Bottom of the lowest band, from local energies, in a one-dimensional lattice without a centre of inversion

A particle in the infinite continuum has H = −∇² + V, where

V = 2.5 C₁ − C₂
C₁ = cos x
C₂ = sin 2x

Here x is the position times the lattice's wave number b, and energies are in units of ħ²b²/2m. Bound the least energy E₀, which is measured from V's mean.

Bounds are rounded outwards (lower ones down, upper ones up). Percentages come from the printed numbers.

Term by term V ≥ −(2.5×1 + 1×1) = −3.5, and subdividing the cell proves V ≥ v = −3.04. To improve on E₀ ≥ −3.04, write H = (∇ + ∇S)†·(∇ + ∇S) + ε, with S real and periodic. Here ε = V + ∇²S − |∇S|² is the local energy of exp(−S). The first term is nonnegative and annihilates exp(−S), so min ε ≤ E₀ ≤ max ε (Barta).

Build S from C₁ and C₂. Each symmetrized wave C below has −∇²C = tC, so its coefficient in ∇Cᵢ·∇Cⱼ is that in CᵢCⱼ times (tᵢ + tⱼ − t)/2.

wave | t | size at most
C₁ | 1 | 1
C₂ | 4 | 1
C₃ = sin x | 1 | 1
C₄ = cos 2x | 4 | 1
C₅ = sin 3x | 9 | 1
C₆ = cos 4x | 16 | 1

C₁² = 1/2 + (1/2) C₄, so |∇C₁|² = 1/2 − (1/2) C₄
C₁C₂ = (1/2) C₃ + (1/2) C₅, so ∇C₁·∇C₂ = C₃ − C₅
C₂² = 1/2 − (1/2) C₆, so |∇C₂|² = 2 + 2 C₆

For S = s₁C₁ + s₂C₂, ε has mean −0.5 s₁² − 2 s₂², and its terms include C₁ times 2.5 − s₁ and C₂ times −1 − 4 s₂.

The coefficients 2.5 and −0.25 would make ∇²S cancel V. Tuned for a term-by-term estimate, S = −0.25 C₂ gives
ε = −0.125 + 2.5 C₁ − 0.125 C₆.
The waves add up to at most 2.625 in size, so E₀ ≥ −2.75.

Tuned for the true minimum, S = 0.79 C₁ − 0.18 C₂ gives
ε = −0.37685 + 1.71 C₁ − 0.28 C₂ + 0.2844 C₃ + 0.31205 C₄ − 0.2844 C₅ − 0.0648 C₆.
At x = π, ε ≈ −1.84, and subdivision proves −1.85 ≤ ε ≤ 1.8 everywhere.

Since min ε is concave in S, it can be maximized numerically, and then proved by subdivision. The listed waves join S in order of their terms' sizes in the last ε above. The shortfall is measured from the upper end of −1.60520 ≤ E₀ ≤ −1.60519, which Ritz's method and a Schur complement give in 55 fully symmetric functions (the ground state is positive, so it has that symmetry).

waves in S | rounded coefficients of C₁, C₂ | E₀ ≥ | relative shortfall | time
C₁ and C₂ | 0.79, −0.18 | −1.843 | 15% | 12 ms
+ C₃, C₄ | 1.3, −0.06 | −1.647 | 2.6% | 22 ms
+ C₅, C₆ | 1.4, −0.07 | −1.623 | 1.1% | 17 ms
+ 6 more from the previous row's ε | 1.5, −0.08 | −1.6101 | 0.31% | 44 ms
+ 12 more from the previous row's ε | 1.5, −0.08 | −1.6074 | 0.14% | 0.1 s

Add one wave to C₁ and C₂ and optimize again. C₃ with a rounded coefficient of 0.40 gives E₀ ≥ −1.697 (removing 61% of the shortfall), C₄ with 0.049 gives −1.831 (5.0%), C₅ with −0.032 gives −1.760 (35%) and C₆ with −0.0038 gives −1.828 (6.3%).

Second-order perturbation theory gives −2.5²×(1/2)/1 − 1²×(1/2)/4 ≈ −3.250, which is provably too low, by about 102% of |E₀|.